An acceptor in a spherical valence band without spin–orbit coupling

The Luttinger parameters are γ₁ = 1 and γ₂ = γ₃ = −0.1. With spin-1 matrices J, in effective atomic units, H = 0.3p² + 0.3(p·J)² − 1/r. Enclose E, the lowest level with total angular momentum F = 2 and odd parity, in the 3D continuum.

Bounds are rounded outwards (lower ones down, upper ones up), and each ε up to which W ≥ 0 is proved is rounded down. Gaps and percentages come from the printed numbers.

The bands' inverse masses are 1.2 and 0.6. The kinetic energy is ½p·Gp for a 9×9 matrix G, whose symmetric choice has eigenvalues 0, 0.9 (×5) and 1.5 (×3). The momenta commute, so 0.3iε_abc J_c can be added to G_ab for free, which makes them 0.6 (×6) and 1.8 (×3).

The kinetic energy is at least 0.3p², and the sector's lowest Coulomb level has n = 2, so E ≥ −1/(2·0.6·2²) ≥ −0.2084. From above, the trial function r e^(−λr) with nℓ = 2p has ⟨H⟩ = 0.48λ² − 0.5λ, and λ = 0.52 gives E ≤ −0.1302.

To prove E ≥ ε, show that H − ε has no negative eigenvalue. For a share t of the kinetic energy, write H − ε = [t(p² + λ²)/2 − 1/r] + W. The bracket is diagonal in the Sturmians, which are Coulomb functions with the common exponent λ and ⟨1/r⟩ = 1. Its entries are tλn − 1, with n = radial nodes + ℓ + 1, so only the first few are negative. W is a sum of squares ‖Xψ‖². Projecting each Xψ on a few Sturmians can only lower it, and leaves a finite matrix (Bazley–Fox).

Take t = 0.59, λ = 0.72 and ε = −0.153, so that W = ½p·(G − 0.59)p + 0.000072. Drop the last term, which is positive. Let c₁ to c₈ be ψ's coefficients on (nℓ) = 2p, 3p, 4p, 4f, 5p, 5f, 6p, 6f. The bracket is nonnegative on all others, and on these it gives
  −0.1504c₁² + 0.2744c₂² + 0.6992c₃² + 0.6992c₄² + 1.124c₅² + 1.124c₆² + 1.5488c₇² + 1.5488c₈².
Projected on n ≤ 5, the term in p·(G − t)p adds
  0.2617(c₁ + 0.4550c₂ − 0.1139c₃ − 1.116c₄ − 0.2014c₅ − 0.4933c₆ − 0.1066c₇ − 0.2093c₈)²
  + 0.3030(c₂ + 0.4446c₃ + 0.07708c₄ − 0.4427c₅ − 1.084c₆ − 0.2343c₇ − 0.4600c₈)²
  + 0.2809(c₃ + 0.1734c₄ + 0.01014c₅ + 0.002636c₆ − 0.5269c₇ − 1.035c₈)²
  + 0.02292(c₄ + 0.2393c₆ − 0.05386c₈)²
  + 0.006684(c₅ + 0.2600c₆ + (2√7/7)c₇ + (54√7/259)c₈)²
  + 0.01808(c₆ + (√2/3)c₈)²
  + 0.001800(c₇)²
  + 0.01357(c₈)².
The sum has the diagonal 0.111, 0.632, 1.04, 1.06, 1.20, 1.56, 1.65, 1.94. Eliminating c₈ down to c₁ gives the pivots 1.94, 1.63, 1.54, 1.18, 1.05, 0.954, 0.506, 0.015. With no negative pivots, E ≥ −0.153.

Now every square is projected on n ≤ N + 1. The upper bound is Rayleigh–Ritz's on n ≤ N, with its own λ, and both are checked in interval arithmetic.
N | functions | λ | t | lower | upper | gap/binding | seconds, given λ
2 | 1 | 0.75 | 0.54 | −0.1531 | −0.130 | 0.16 | 0.07
3 | 2 | 0.7 | 0.59 | −0.1503 | −0.130 | 0.14 | 0.08
4 | 4 | 0.7 | 0.59 | −0.14885 | −0.14788 | 0.0065 | 0.08
6 | 8 | 1 | 0.29 | −0.148361 | −0.148226 | 9.1e-4 | 0.09
8 | 12 | 1.2 | 0.2 | −0.148289 | −0.1482631 | 1.7e-4 | 0.09
11 | 18 | 1.2 | 0.2 | −0.1482731 | −0.14826761 | 3.7e-5 | 0.09
15 | 26 | 1.5 | 0.13 | −0.14826901 | −0.14826839 | 4.2e-6 | 0.09
21 | 38 | 1.5 | 0.13 | −0.148268555 | −0.148268465 | 6.1e-7 | 0.1
The binding energy obeys 0.148268465 ≤ −E ≤ 0.148268555, and relative gaps use its lower end. The earlier lower bounds fall short of the best upper one by 41% (heaviest mass) and 3.2% (the worked projection).

At N = 11 and λ = 1.2, a small t leaves more Sturmians with tλn < 1, and a large t makes W ≥ 0 fail sooner:
t | 1/(tλ) | W ≥ 0 is proved up to ε = | lower
0.02 | 41.7 | −0.0144 | none found
0.05 | 16.7 | −0.0360 | none found
0.1 | 8.33 | −0.0720 | −0.1482752
0.2 | 4.17 | −0.1440 | −0.1482731
0.39 | 2.14 | −0.2808 | −0.281

The best Ritz function's moments (uncertified), with the first trial's in brackets, are ⟨1/r⟩ ≈ 0.297 (0.260), ⟨r⟩ ≈ 4.27 (4.81) and ⟨p²⟩ ≈ 0.400 (0.270). The weights of ℓ = 1 and 3 are 0.9021 and 0.0979.

Other levels, bounded the same way:
sector | level | lower | upper | level − E ≥ | ≤
F = 1, even | 1 | −0.54970 | −0.54968 | −0.40144 | −0.40141
F = 3, even | 1 | −0.06905 | −0.06904 | 0.07921 | 0.07923

Varying a factor on γ₂ and γ₃:
factor | binding at least | at most
0.3 | 0.12771 | 0.12772
0.6 | 0.13341 | 0.13342
0.9 | 0.14351 | 0.14352
1 | 0.14826 | 0.14827